Weighted clusters for the spin-1/2 XXZ model on the anisotropic triangular lattice, J = (−1, −0.4), Δ = −2

Spins 1/2 sit on the infinite anisotropic triangular lattice. Its 2D cell has one site (A), and A(0,1) is A shifted by (0,1) cells. Each cell's three bonds form two symmetry classes:
class 1, J₁ = −1: A–A(0,1), A–A(1,−1) (making a connected net)
class 2, J₂ = −0.4: A–A(1,0) (making chains)
H = Σ J (SˣᵢSˣⱼ + SʸᵢSʸⱼ + Δ SᶻᵢSᶻⱼ) counts each bond once, with Δ = −2 and ħ = 1. Bound the ground-state energy per site, e.

Bounds are rounded outwards (lower ones down, upper ones up). Unless stated otherwise, gaps and percentages come from the printed numbers.

Let t₁, t₂ be the means of ⟨SˣSˣ + SʸSʸ⟩ over each class and z₁, z₂ those of ⟨SᶻSᶻ⟩ over each class. Then e = −2t₁ − 0.4 t₂ + 4z₁ + 0.8 z₂. One bond splits by its total Sᶻ, with levels −1, 0, 0.5 in class 1; −0.4, 0, 0.2 in class 2. Term by term, e ≥ −2 × 1 − 0.4 = −2.4000.

Any state bounds e from above. These repeat a unit along the given cell vectors, perhaps with commuting or disjoint gates on top, so that interval arithmetic can evaluate them on the infinite lattice.
optimized unit | repeated by | e ≤
two unentangled spins | (1,0) (1,−2) | −0.8 + 10⁻⁶
two spins with 6 commuting gates exp(−iθSᶻSᶻ), one a bond, in local axes | (1,0) (1,−2) | −0.9100
one 16-site cluster | (4,−4) (2,2) | −0.8918
one 16-site cluster joined by three 4-site gates | (4,−4) (2,2) | −0.9238

For Anderson's cluster bound, spread one cell's total couplings, −2 for t₁, −0.4 for t₂, 4 for z₁ and 0.8 for z₂, over the matching terms in a cluster, to make an operator W. Averaged over its symmetry copies, ⟨W⟩ = e in the ground state, so e ≥ λ for its lowest eigenvalue λ. The weights can be tuned, and other terms added with weights that cancel over equivalent places, since neither changes that average. These are six of 48 clusters tried with tuned weights, each the best trade-off of bound and simplicity in its size range, except IV, picked as a weaker contrast:
I, A with four of its six neighbours: A, A(0,1), A(0,−1), A(1,−1), A(−1,1)
II, A with its six neighbours: A, A(1,0), A(−1,0), A(0,1), A(0,−1), A(1,−1), A(−1,1)
III, a class-2 bond with six of its eight neighbours: A, A(1,0), A(0,1), A(1,−1), A(0,−1), A(1,1), A(−1,1), A(2,−1)
IV, A with four of its six neighbours and four further sites: A, A(0,1), A(0,−1), A(1,−1), A(−1,1), A(0,2), A(0,−2), A(2,−2), A(−2,2)
V, a class-2 bond with six of its eight neighbours and four further sites: A, A(1,0), A(0,1), A(1,−1), A(0,−1), A(1,1), A(−1,1), A(2,−1), A(0,2), A(1,−2), A(−1,2), A(2,−2)
VI, a class-2 bond with its eight neighbours and four further sites: A, A(1,0), A(0,1), A(1,−1), A(−1,0), A(2,0), A(0,−1), A(1,1), A(−1,1), A(2,−1), A(0,2), A(1,−2), A(−1,2), A(2,−2)

The table has certified lower bounds on e, with the number of free weights in brackets. The gap is from a row's best bound to the best trial state's energy, relative to that energy's magnitude, 0.9238.
cluster | sites | bonds by class | equal weights | tuned weights | added pair terms | added four-site terms | gap | seconds
I | 5 | 4+2 | −1.0710 | none free | none free | none free | 16% | <0.1
II | 7 | 8+4 | −1.1357 | −1.0097 (4) | none free | −1.0097 (7) | 9.3% | 0.4
III | 8 | 8+5 | −1.0190 | −0.9774 (4) | −0.9770 (6) | −0.9758 (19) | 5.6% | 0.7
IV | 9 | 8+2 | −1.2677 | −1.0478 (2) | −1.0358 (4) | −1.0352 (6) | 12% | 0.8
V | 12 | 16+7 | −1.0819 | −0.9697 (10) | −0.9585 (20) | not run | 3.8% | 3
VI | 14 | 20+9 | −1.0175 | −0.9567 (14) | −0.9518 (32) | not run | 3.0% | 13
On VI, tuned weights close 65% of the gap from −1.0175 and added pair terms 5.2%. The 8 sites of III beat the 9 of IV by 0.0594.

Number the sites of VI from 1 to 14. Each row's terms share its weight evenly.
for | terms | equal weight | mean in a ground state of that W | tuned weight
t₁ | 1–3, 1–4, 2–3, 2–4 | −0.4 | 0.235 | −0.97
t₁ | 1–7, 1–9, 2–8, 2–10 | −0.4 | 0.231 | −0.53
t₁ | 3–11, 3–13, 4–12, 4–14 | −0.4 | 0.265 | −0.47
t₁ | 5–7, 5–9, 6–8, 6–10 | −0.4 | 0.281 | 0.04
t₁ | 7–12, 8–11, 9–13, 10–14 | −0.4 | 0.292 | −0.07
t₂ | 1–2 | −2/45 | 0.164 | −0.21
t₂ | 1–5, 2–6 | −4/45 | 0.186 | −0.41
t₂ | 3–8, 3–9, 4–7, 4–10 | −8/45 | 0.152 | 0.1
t₂ | 11–13, 12–14 | −4/45 | 0.217 | 0.12
z₁ | 1–3, 1–4, 2–3, 2–4 | 0.8 | −0.091 | 1.93
z₁ | 1–7, 1–9, 2–8, 2–10 | 0.8 | −0.098 | 1.15
z₁ | 3–11, 3–13, 4–12, 4–14 | 0.8 | −0.082 | 0.86
z₁ | 5–7, 5–9, 6–8, 6–10 | 0.8 | −0.136 | 0.07
z₁ | 7–12, 8–11, 9–13, 10–14 | 0.8 | −0.138 | −0.01
z₂ | 1–2 | 4/45 | 0.018 | 0.05
z₂ | 1–5, 2–6 | 8/45 | 0.033 | −0.16
z₂ | 3–8, 3–9, 4–7, 4–10 | 16/45 | 0.031 | 0.62
z₂ | 11–13, 12–14 | 8/45 | −0.048 | 0.29
Equal weights let z₁ be −0.138 on 7–12 but −0.082 on the equivalent 3–11. Tuning gives these two terms the weights −0.0025 and 0.22, and both means become −0.156 in a mixture of the tuned W's lowest states. For total Sᶻ = 0, 1, 2, 3, 4, W's lowest levels are −0.9566, −0.9568, −0.9237, −0.8771, −0.7963, and no other sector goes below the least of them. With these rounded weights, interval Cholesky factorization proves W ≥ −0.9569, so e ≥ −0.9569. The table's −0.9567 comes from a separate certificate, with the weights tuned to seven decimals.

That optimum still tells apart operators that the lattice makes equivalent. Added terms equalize the sets (a), (b) and (c) in turn, each the best of up to four tried, using five of the 18 further free weights.
set | added terms | mean just before its turn | weight
(a) | SˣSˣ + SʸSʸ on 3–12, 3–14, 4–11, 4–13 | 0.081 | −0.067
(a) | SˣSˣ + SʸSʸ on 7–13, 8–14, 9–12, 10–11 | 0.150 | 0.067
(b) | SˣSˣ + SʸSʸ on 1–11, 1–14, 2–12, 2–13 | 0.089 | −0.022
(b) | SˣSˣ + SʸSʸ on 3–7, 3–10, 4–8, 4–9 | 0.090 | −0.093
(b) | SˣSˣ + SʸSʸ on 5–12, 5–13, 6–11, 6–14 | 0.097 | 0.115
(c) | Sᶻ₁Sᶻ₁₁, Sᶻ₁Sᶻ₁₄, Sᶻ₂Sᶻ₁₂, Sᶻ₂Sᶻ₁₃ | 0.126 | 0.011
(c) | Sᶻ₃Sᶻ₁₀, Sᶻ₄Sᶻ₈, Sᶻ₃Sᶻ₇, Sᶻ₄Sᶻ₉ | 0.126 | −0.129
(c) | Sᶻ₅Sᶻ₁₂, Sᶻ₅Sᶻ₁₃, Sᶻ₆Sᶻ₁₁, Sᶻ₆Sᶻ₁₄ | 0.139 | 0.118
The 18 earlier weights are now −0.933, −0.566, −0.466, 0.048, −0.083, −0.217, −0.486, 0.249, 0.054, 2.062, 1.114, 0.778, 0.005, 0.041, 0.078, −0.277, 0.779, 0.22. With this rounding, W ≥ −0.9536, so e ≥ −0.9536, a gain of 0.0033. With unrounded weights, the three steps bring 68%, 9% and 23% of the gain. The table's −0.9518 comes from a separate certificate, with all 32 free weights tuned to seven decimals.

The best lower bound is the table's entry for VI with added pair terms, whose certificate isn't printed. So −0.9518 ≤ e ≤ −0.9238, which is 0.1238 to 0.1518 below the unentangled state's −0.8. Diagonalizing 16 sites with periods (4,0) (2,−4) gives an uncertified −0.9573, which the lower bound rules out for the infinite lattice.
uncertified mean | optimum of cluster VI | best trial state | difference × coefficient in e
t₁ | 0.1882 | 0.1219 | 0.1326
t₂ | 0.0980 | 0.0318 | 0.0265
z₁ | −0.1579 | −0.2047 | −0.1872
z₂ | 0.1193 | 0.1894 | 0.0561
The last column adds up to 0.0280, which is cluster VI's gap.

Retuning cluster V, without added terms, at other values of Δ gives these bounds, beside its uncertified means:
Δ | e ≥ | t₁ | t₂ | z₁ | z₂
−3.5 | −1.4731 | 0.08 | 0.02 | −0.23 | 0.23
−3 | −1.2891 | 0.10 | 0.03 | −0.22 | 0.21
−2.5 | −1.1163 | 0.14 | 0.06 | −0.20 | 0.18
−1.5 | −0.8640 | 0.26 | 0.20 | −0.09 | 0.02
−1 | −0.7871 | 0.28 | 0.24 | −0.07 | −0.01
0 | −0.6743 | 0.28 | 0.27 | −0.04 | −0.03
Used as a trial state at another Δ, the original ground state has energy e + (−2z₁ − 0.4 z₂)(Δ + 2), which can't be below that row's bound. Since e ≤ −0.9238, Δ = −1 gives 2z₁ + 0.4 z₂ ≤ (−0.7871 + 0.9238)/(−1) ≤ −0.136 and Δ = −3 gives 2z₁ + 0.4 z₂ ≥ (−1.2891 + 0.9238)/1 ≥ −0.366.